Moment hierarchy for the spin-5/2 Heisenberg model on the rhombus-decorated body-centred cubic lattice

Spins 5/2 sit on the infinite body-centred cubic lattice with every bond replaced by two paths of two bonds. Its 3D cell has nine sites (A, B1 to B8), and B1(0,0,−1) is B1 shifted by (0,0,−1) cells. Each cell's 16 bonds are equivalent, with J = 1: A–B1, A–B1(0,0,−1), A–B2, A–B2(0,0,−1), A–B3, A–B3(1,0,0), A–B4, A–B4(−1,−1,−1), A–B5, A–B5(0,−1,0), A–B6, A–B6(0,−1,0), A–B7, A–B7(1,0,0), A–B8, A–B8(1,1,1).
H = Σ J Sᵢ·Sⱼ counts each bond once, with ħ = 1. Bound the ground-state energy per site, e.

Bounds and proved ranges are rounded outwards (lower ends down, upper ends up). Gaps and percentages come from the printed numbers.

Let c be the mean of ⟨S·S⟩ over the bonds. Then e = (16/9)c. Adding angular momenta shows 16c ≥ −205/2 on a 16-arm star. Multiplying by 1/9 gives e ≥ −11.3889.

Any state bounds e from above. These repeat a unit along the given cell vectors, perhaps with commuting or disjoint gates on top, so that interval arithmetic can evaluate them on the infinite lattice.
optimized unit | repeated by | e ≤
nine unentangled spins | (1,0,0) (0,1,0) (0,0,1) | −11.1111
nine spins with 16 commuting gates exp(−iθSᶻSᶻ), one a bond, in local axes | (1,0,0) (0,1,0) (0,0,1) | −11.3607
one 6-site and three 1-site clusters | (1,0,0) (0,1,0) (0,0,1) | −11.1907
two 6-site and six 1-site clusters joined by two 2-site gates | (1,1,2) (1,0,0) (0,1,0) | −11.2069

The matrix ⟨P†Q⟩ over any list of operators is positive semidefinite in every state. A ground state averaged over symmetries keeps its energy, so entries can be equated under translations and 96 point operations, and many vanish or coincide by spin symmetries and time reversal. Optimizing over the remaining entries, or moments, is a semidefinite program, whose dual certificate is verified in interval arithmetic. Lists are centred on A and B1, with 1 included, and reach is the sum of an operator's sites' distances from the centre, in bonds. For example, with A, B1, B2 as sites 0 to 2, the matrix's real part, summed over components, includes
P \ Q | S₀ | S₁ | S₂ | iS₀×S₁ | iS₀×S₂
S₀ | 35/4 | c | c | −c | −c
S₁ | c | 35/4 | ⟨S₁·S₂⟩ | c | 0
S₂ | c | ⟨S₁·S₂⟩ | 35/4 | 0 | c
iS₀×S₁ | −c | c | 0 | 1225/16 − c − ⟨(S₀·S₁)²⟩ | (35/4)⟨S₁·S₂⟩ − Re⟨(S₀·S₁)(S₀·S₂)⟩
iS₀×S₂ | −c | 0 | c | (35/4)⟨S₁·S₂⟩ − Re⟨(S₀·S₁)(S₀·S₂)⟩ | 1225/16 − c − ⟨(S₀·S₂)²⟩

rung | operators added (how many at each centre) | moments | e ≥ | relative gap to −11.3607 | seconds
1 | Sᵢ to reach 1 (17+3) | 9 | −15.5556 | 37% | <0.1
2 | Sᵢ to reach 2 (25+32) | 33 | −15.5556 | 37% | <0.1
3 | Sᵢ·Sⱼ on bonds to reach 5 (144+60) | 153 | −15.5556 | 37% | 0.2
4 | Sᵢ×Sⱼ on bonds to reach 3 (32+32) | 214 | −11.6881 | 2.9% | 0.4
5 | rank-2 SᵢSⱼ on bonds to reach 3 (32+32) | 214 | −11.6877 | 2.9% | 0.5
6 | products of spins two steps apart to reach 2 (384+90) | 927 | −11.3761 | 0.14% | 4
7 | Sᵢ to reach 4 (163+218); Sᵢ·Sⱼ on bonds to reach 7 (256+256); Sᵢ×Sⱼ on bonds to reach 5 (144+60); rank-2 SᵢSⱼ on bonds to reach 7 (256+256) | 3011 | −11.3752 | 0.13% | 40
Rank 2 is the symmetric traceless part of the tensor product, and pairs two steps apart get all three products. The levels of a 16-arm star require 16c ≥ −102.5, but rungs 1, 2, 3, 4 and 5 have −140.000, −140.000, −140.000, −105.193 and −105.189. Rung 6 has −102.385.

Starting from rung 6's −11.3761, each group of operators is either dropped or extended by one shell, and the extensions' gains were used to choose rung 7:
operators | e ≥ if dropped | next reach (how many) | moments | e ≥ if extended
Sᵢ | −14.2823 | 3 (137+46) | 974 | −11.3757
Sᵢ·Sⱼ on bonds | −11.7692 | 7 (256+256) | 1404 | −11.3761
Sᵢ×Sⱼ on bonds | −11.8905 | 5 (144+60) | 1475 | −11.3761
rank-2 SᵢSⱼ on bonds | −11.3761 | 5 (144+60) | 1475 | −11.3761
products of spins two steps apart | −11.6877 | not run | – | –
Dropping Sᵢ costs most, 2.9062 or 18871% of that rung's gap. Of the extensions that were run, that of Sᵢ gains most, 0.0004 or 2.6% of that rung's gap.

Rung 7 raises the −11.3889 worked out above to −11.3752, with a separate certificate that isn't printed. So −11.3752 ≤ e ≤ −11.3607, which is 0.2496 to 0.2641 below the unentangled state's −11.1111. Quantum Monte Carlo on 576 sites at temperature 1/20 gives an uncertified −11.3745 ± 0.0025. Minimizing and maximizing a mean under rung 6 and e ≤ −11.3607 bounds it too.
symmetry-averaged mean | rung 7, uncertified | proved range
S·S on A–A(1,0,0) (2 steps) | 6.005 | 5.838 to 6.168
S·S on A–B1(1,0,0) (3 steps) | −6.095 | −6.249 to −5.934
S·S on A–B1(−1,0,0) (3 steps) | −6.095 | −6.252 to −5.944
S·S on A–A(1,1,0) (4 steps) | 5.975 | ≥ 4.851
S·S on A–A(1,−1,0) (4 steps) | 5.975 | ≥ 5.341